Closing an energy window from both sides: 7 electrons in 6 orbitals of the radical ClC1=[C]CN1 with its C2–C3 bond stretched to 1.70 Å

The radical C₃H₃ClN (SMILES ClC1=[C]CN1, with its heavy atoms numbered from the left), with its C2–C3 bond stretched from 1.34 to 1.70 Å. Bond lengths in Å: Cl–C2 1.67. We keep 7 electrons in 6 localized ROHF/6-31G* orbitals of the doublet, and freeze the other 38. Filled in the mean field: 1 = σ(Cl–C2), 2 = σ(C2–C3), 3 = sp(C3). Half filled: 4 = π(C2–C3). Empty: 5 = σ*(C2–C3), 6 = σ*(Cl–C2).

H = Σ h_pq E_pq + ½ Σ (pq|rs)(E_pq E_rs − δ_qr E_ps), where E_pq = a_p†a_q + b_p†b_q, and a and b annihilate up and down electrons. Our bounds are for this finite model, defined by these rounded integrals, with h_pq = h_qp, (pq|rs) = (qp|rs) = (rs|pq) and all others zero. Repulsion integrals under 6 were replaced by their mean field. All energies are in millihartree.
h11 = −2997, h22 = −3164, h33 = −2597, h44 = −2394, h55 = −2500, h66 = −2096, h12 = −105, h13 = 24, h15 = −74, h16 = 317, h23 = −142, h25 = −12, h26 = −10, h35 = 162, h56 = 59
(11|11) = 685, (11|22) = 379, (11|33) = 198, (11|44) = 253, (11|55) = 317, (11|66) = 581, (22|22) = 651, (22|33) = 368, (22|44) = 408, (22|55) = 553, (22|66) = 403, (33|33) = 637, (33|44) = 433, (33|55) = 488, (33|66) = 201, (44|44) = 422, (44|55) = 443, (44|66) = 260, (55|55) = 589, (55|66) = 334, (66|66) = 558
(12|12) = 15, (15|15) = 12, (16|16) = 135, (23|23) = 16, (24|24) = 32, (25|25) = 135, (26|26) = 24, (34|34) = 57, (35|35) = 61, (45|45) = 22, (56|56) = 15
(11|12) = 31, (11|15) = −29, (11|16) = −24, (11|25) = 91, (11|26) = −31, (11|35) = −31, (22|13) = −6, (22|15) = 22, (22|16) = −102, (22|23) = 18, (22|25) = 64, (22|26) = 22, (22|35) = −63, (22|56) = 16, (33|12) = −14, (33|15) = 30, (33|16) = −29, (33|23) = 8, (33|25) = −108, (33|26) = 12, (33|35) = 19, (44|12) = −10, (44|15) = 20, (44|16) = −46, (44|23) = 13, (44|25) = −48, (44|26) = 15, (44|35) = −17, (44|56) = 7, (55|12) = −11, (55|15) = 28, (55|16) = −78, (55|23) = 18, (55|25) = −39, (55|26) = 20, (55|35) = −35, (55|56) = 13, (66|12) = 22, (66|15) = −23, (66|16) = −50, (66|25) = 102, (66|26) = −18, (66|35) = −33, (66|56) = 10
(12|16) = −11, (12|25) = 20, (12|26) = −16, (12|56) = −9, (15|25) = −14, (15|56) = −8, (16|25) = −39, (16|35) = 10, (16|56) = −17, (23|25) = −17, (23|35) = −27, (24|34) = 17, (24|45) = −10, (25|35) = −6, (25|56) = 8, (26|56) = 15, (34|45) = −13

We want a narrow window on the energy E of the lowest doublet. Is the lower bound or the trial state more at fault? The variational 2-RDM (two-electron reduced density matrix) lower bound, or bootstrap, is a semidefinite program. Its unknowns are the one- and two-body moments (expectation values), and it minimizes ⟨H⟩ under conditions that the true state meets. The moments that it finds, the minimizer, need not be those of any state. They can be taken real, and averaged over spin rotations and the changes of orbitals' signs that leave H unchanged. For an open shell, averaging over rotations makes the program smaller but the bound weaker. We start with the sum rules ⟨N⟩ = 7, ⟨E_pq N⟩ = 7⟨E_pq⟩ and ⟨S²⟩ = ¾, and with ⟨O†O⟩ ≥ 0 for every O that removes two electrons (the P condition), adds two (Q) or moves one (G). At each step we try further conditions, going on to larger ones, up to a limit, if none gains much. We shortlist them by their results, and from that list keep the cheapest that gains at least nine tenths as much as the best. We then try some larger trial states, and take the smallest that would gain more than that condition did. As if full CI were out of reach, we allow at most 178 coefficients.

For orbital 1, say, α1 = a1†a1, β1 = b1†b1, α1′ = 1 − α1, n1 = E11, m1 = 2 − n1, S1 is its spin, and z1, s1 and d1 project on zero, single and double occupation. A configuration lists the number of electrons in each orbital. The upper bound comes from a cheap configuration-interaction (CI) trial state, here CI in the configurations 222100, 202120, 022102, 112111 and 220120, at −12147.527. Its main configurations, with their weights rounded down, are 222100 98.3%, 202120 0.73%, 022102 0.52%, 220120 0.24%, 112111 0.13%. We start from the minimizer's likeliest configuration, and add others, now and later, in order of their gains in perturbation theory. Numbers are computed in floating point unless they are called proved. Proved bounds are rounded outwards. Unproved energies and gains can be off by 1 in their last digit, as we round them so that they add up. Working uses the printed numbers, an expectation value given without working uses the unrounded moments, and a 0 may be a small number rounded.

Step 1. P, Q and G give −12154.026, which leaves a gap of 6.499. We show a few of the moments, rounded, in units of 10⁻⁴. We mostly pick ones that differ a lot from the trial state's, or that a test below depends on.
moment | meaning | trial state | minimizer
d5 | σ*(C2–C3) doubly occupied | 99 | 146
m3 | holes in sp(C3) | 50 | 134
z2 | σ(C2–C3) empty | 74 | 110
S4·S5 | spin correlation of π(C2–C3) and σ*(C2–C3) | 0 | 34
S4·S6 | spin correlation of π(C2–C3) and σ*(Cl–C2) | 0 | −56
E52 | an electron from σ(C2–C3) to σ*(C2–C3) | 0 | −204
E52² | a pair from σ(C2–C3) to σ*(C2–C3) | −1702 | −1967
Against the trial state, the minimizer changes the terms of H that move no electrons by +8.97. Among the others, it saves most on moving a pair from σ(C2–C3) to σ*(C2–C3) (−3.58), then an electron from σ(C2–C3) to σ*(C2–C3) (−1.94), then an electron from sp(C3) to σ*(C2–C3) (−1.82).

Erdahl's T1 condition is ⟨O†O + OO†⟩ ≥ 0 for any sum O of products of three annihilators. The three-body terms cancel. T2 is like T1, but for products of a creator followed by two annihilators. The negative eigenvalues of the whole T1 matrix, over spin orbitals, add up to −824 in those units, with most weight on products of the orbitals 126 (17%), 245 (15%), 146 (12%) and 345 (8%). Those of T2 add up to −3154, led by 5†45 (6%), 5†16 (5%), 4†25 (5%) and 2†24 (4%).

To find the numbered tests, we scan thousands of simple inequalities at the minimizer, and pick a few that it breaks, favouring short ones with a large estimated gain.

(1) X = β2′ + β4 + α5 − α2′ − β5 takes integer values, so X(X − 1) ≥ 0.
⟨½X(X − 1)⟩ = ⟨α2′ + β5 − α2′β2′ − α2′β4 + β2′β4 − α2′α5 + β2′α5 + α2′β5 − β2′β5 + β4α5 − β4β5 − α5β5⟩ = 121 + 151 − 110 − 68 + 47 − 119 + 115 + 115 − 119 + 69 − 92 − 146 = −36, which is impossible. The trial state gives 0.1.

(2) W = S2·S5 − 2 S4·S5 vanishes unless σ*(C2–C3) has an unpaired electron. If only orbital 2 has one too, W ≥ −¾, and if only 4 has, W ≥ −½. If both have, W is −¼ in the quartet and ¼ ± ½√7 in the doublets. So, rounding down, W ≥ −(9/8) s5.
⟨(9/8) s5 + S2·S5 − 2 S4·S5⟩ = (9/8)(9) + (−7) − 2(34) ≈ −65, which is impossible. The trial state gives 5.2.

T2′ extends T2 by letting each of its two squares add its own single annihilators, on any of the same orbitals, to O. Braces limit O to some orbitals. Three sets in braces give the orbitals for each of O's three factors. We can ask that a few orbitals have a positive reduced density matrix, with only the electron numbers and spins that the other orbitals can complete. Its higher moments are new unknowns, shared with any other condition on those orbitals.
A condition's cost is its number of Lagrange multipliers: one for an equation or inequality, and r(r + 1)/2 for each spin block with r rows, which makes 2034 for P, Q and G. Its least eigenvalue is that of its matrix at the current minimizer, in the moments' units, with a row for each distinct product of operators. Its gain is the rise in the bound when we add it and solve again. A density matrix has a row for each allowed state. Higher moments are chosen to make the least eigenvalue as large as possible, even where kept conditions share them.
To search for good orbitals for a type of condition, we estimate the gains of many choices, solve with up to three of the most promising, and list the best. Other candidates may just take the orbitals of a numbered test. In all we solve with 14 conditions, and list 7.
condition | cost | least eigenvalue | gain
(1) alone | 1 | – | 0.179
T2 on {4,5} | 39 | −42 | 0.104
T2′ on {4,5} | 81 | −42 | 0.104
density matrix of {2,4,5} | 104 | −6.2 | 0.524
density matrix of {3,4,5} | 104 | −6.4 | 0.986
(2) for every choice of orbitals | 120 | – | 0.188
T2 on {2,3,5}†{4}{2,3,5} | 216 | −91 | 1.193
We keep T2 on {2,3,5}†{4}{2,3,5}, and the gap falls to 5.306.

We can also lower the upper bound. The trial state has 9 coefficients, one for each spin-adapted configuration, and we try some with more.
trial state | coefficients | fall in energy
CI with a fixed number of electrons in each group of orbitals (2 in {1,6}, 2 in {2,5}, 3 in {3,4}) | 34 | −2.098
CI with at most one singly occupied orbital | 60 | −1.931
multireference CISD (up to two electrons moved from 222100 or 202120) | 130 | 3.160
multireference CISD (up to two electrons moved from 222100, 202120 or 022102) | 168 | 3.247
We move to multireference CISD (up to two electrons moved from 222100 or 202120), at −12150.687, and the gap falls to 2.146.

Step 2.
moment | meaning | trial state | minimizer
s4 | π(C2–C3) singly occupied | 10000 | 9946
m2n6 | holes in σ(C2–C3) times electrons in σ*(Cl–C2) | 25 | 98
n5n6 | electrons in σ*(C2–C3) times electrons in σ*(Cl–C2) | 19 | 89
S1·S4 | spin correlation of σ(Cl–C2) and π(C2–C3) | 0 | 26
E52² | a pair from σ(C2–C3) to σ*(C2–C3) | −1840 | −1926

The negative eigenvalues of T1 add up to −564, led by 126 (19%), 146 (14%), 256 (10%) and 255 (7%). Those of T2 add up to −2207, led by 5†16 (5%), 5†45 (5%), 6†46 (5%) and 4†25 (4%).

(3) This tests the amplitude for moving an electron from σ*(C2–C3) to σ*(Cl–C2) with the T2 operators u = b5†a1a6, v = b5†a1a5 and w = b6†a1a5, writing (u,v) for ⟨u†v + vu†⟩.
(u,u) = ⟨α1β5′α6 + α1′β5α6′⟩ = ⟨α6 + α1′β5 − α1′α6 − β5α6⟩ = 77 + 11 − 69 − 23 = −4, which is already impossible
(v,v) = ⟨α1α5β5′ + α1′α5′β5⟩ = ⟨α5 − α1′α5 + α1′β5 − α5β5⟩ = 150 − 10 + 11 − 136 = 15
(w,w) = ⟨α1α5β6′ + α1′α5′β6⟩ = ⟨α5 − α1′α5 + α1′β6 − α5β6⟩ = 150 − 10 + 61 − 23 = 178
(u,v) = ⟨a6†a5 − a6†a5α1′ − a6†a5β5⟩ = −17 − 1 − (−2) = −16
(u,w) = ⟨−a6†b6†b5a5⟩ = −30
(v,w) = ⟨b6†b5α1′ − b6†b5α5⟩ = −1 − (−2) = 1
For O = 7u + 4v + w, (O,O) = 49(−4) + 16(15) + 178 + 56(−16) + 14(−30) + 8(1) = −1086, which is impossible. The trial state gives 222.

(4) X = α1′ + α2′ − α6 takes integer values, so X(X − 1) ≥ 0.
⟨½X(X − 1)⟩ = ⟨α6 + α1′α2′ − α1′α6 − α2′α6⟩ = 77 + 6 − 69 − 23 = −9, which is impossible. The trial state gives 0.4.

Doublet or quartet limits O to that spin.
We solve with 21 conditions, and list 9. From a long list like this one we also drop some at random, but never the best of all.
condition | cost | least eigenvalue | gain
(4) alone | 1 | – | 0.091
density matrix of {3,4,5} | 104 | −0.86 | 0.376
density matrix of {1,5,6} | 104 | −1.2 | 0.384
density matrix of {1,2,6} | 104 | −0.75 | 0.202
T2 on {1,5,6} | 423 | −17 | 0.303
quartet T2 on {1,5,6}†{1,3,5,6}{2,3,5,6} | 465 | −18 | 0.413
T2 on {1,2,3,5,6}†{1,5}{1,6} | 750 | −20 | 0.441
T1 on {1,2,3,5,6} | 875 | −26 | 1.295
density matrices of {1,2,5,6} and {2,3,4,5} | 1692 | −0.75 | 1.792
We keep the density matrices of {1,2,5,6} and {2,3,4,5}, and the gap falls to 0.354.

trial state | coefficients | fall in energy
the same CI with 020122, 120121 and 012112 added | 135 | 0.091
the same CI with 020122, 120121, 012112, 011122, 021112, 210112, 120112 and 111112 added | 148 | 0.119
multireference CISD (up to two electrons moved from 222100, 202120 or 022102) | 168 | 0.087
CISDT (up to three electrons moved from 222100) | 172 | −0.137
The condition gained more, so the trial state stays.

Step 3.
moment | meaning | trial state | minimizer
S1·S4 | spin correlation of σ(Cl–C2) and π(C2–C3) | 0 | 15
S4·S6 | spin correlation of π(C2–C3) and σ*(Cl–C2) | 0 | −10
E53² | a pair from sp(C3) to σ*(C2–C3) | −1040 | −1090
E61² | a pair from σ(Cl–C2) to σ*(Cl–C2) | −1474 | −1492
E45E64 | electrons from σ*(C2–C3) to π(C2–C3) and from π(C2–C3) to σ*(Cl–C2) | 9 | 123
Against the trial state, the minimizer changes the terms of H that move no electrons by +1.09. Among the others, it saves most on moving a pair from sp(C3) to σ*(C2–C3) (−0.31), then a pair from σ(Cl–C2) to σ*(Cl–C2) (−0.24), then an electron from σ*(C2–C3) to σ*(Cl–C2) (−0.14).

The negative eigenvalues of T1 add up to −180, led by 146 (34%), 245 (15%), 246 (7%) and 145 (7%). Those of T2 add up to −618, led by 6†46 (13%), 5†45 (12%), 4†16 (9%) and 1†14 (7%).

(5) This tests the amplitude for moving an electron from σ*(C2–C3) to σ*(Cl–C2) with the T2 operators u = a4†a1a6 and v = b4†a1b5.
(u,u) = ⟨α1α4′α6 + α1′α4α6′⟩ = ⟨α6 + α1′α4 − α1′α6 − α4α6⟩ = 69 + 31 − 65 − 32 = 3
(v,v) = ⟨α1β4′β5 + α1′β4β5′⟩ = ⟨β5 + α1′β4 − α1′β5 − β4β5⟩ = 142 + 40 − 7 − 72 = 103
(u,v) = ⟨a6†b4†b5a4⟩ = 37
For O = 4u − v, (O,O) = 16(3) + 103 − 8(37) = −145, which is impossible. The trial state gives 134. Mixing in 145/279 ≈ 52% of the trial state would repair it, so alone it can close at most that much of the gap.

We solve with 11 conditions, and list 6.
condition | cost | least eigenvalue | gain
(5) alone | 1 | – | 0.001
density matrix of {1,2,3,5} | 846 | −0.06 | 0.132
T1 on {1,2,3,5,6} | 875 | −2.9 | 0.077
T2 on {1,2,3,5} | 2380 | −1.8 | 0.011
T2 on {1,2,3,6}†{1,2,3}{1,5,6} | 2874 | −2.9 | 0.025
T2′ on {1,2,3,5} | 2928 | −1.8 | 0.016
We keep the density matrix of {1,2,3,5}, and the gap falls to 0.222.

trial state | coefficients | fall in energy
the same CI with 020122, 120121 and 012112 added | 135 | 0.091
the same CI with 020122, 120121, 012112, 011122, 021112, 210112, 120112 and 111112 added | 148 | 0.119
multireference CISD (up to two electrons moved from 222100, 202120 or 022102) | 168 | 0.087
The condition gained more, so the trial state stays.

We stop here, as the gap is under 0.3.

These three additions cost 2754. Leaving out each addition in turn would lose 0.000, 1.286 and 0.132. So T2 on {2,3,5}†{4}{2,3,5} could now be dropped. For comparison, with the last trial state, P, Q and G would leave 1.077 with all of T1 at a cost of 2695, or 0.137 with all of T2′ at a cost of 30201.

For the member of the multiplet with Sz = S, which S₊ annihilates, instead of the average over rotations, P, Q and G alone would cost 5772 and leave an energy gap of 1.286.

For the conditions that we kept, the Lagrange multipliers write H as a constant plus terms with nonnegative expectation values (a sum-of-squares certificate, too long to print). Rounding them and the trial state, checking in exact arithmetic and rounding the result outwards proves −12150.910 ≤ E ≤ −12150.687.
Evaluating the certificate in the trial state shows where the remaining gap is, rounded so as to add up: 0.027 in P, 0.014 in Q, 0.099 in G, 0.061 in the density matrices of {1,2,5,6} and {2,3,4,5} and 0.021 in the density matrix of {1,2,3,5}. The other condition has under 0.001. Full CI, which is affordable here, gives −12150.807, so 0.120 of the gap is the trial state's own error.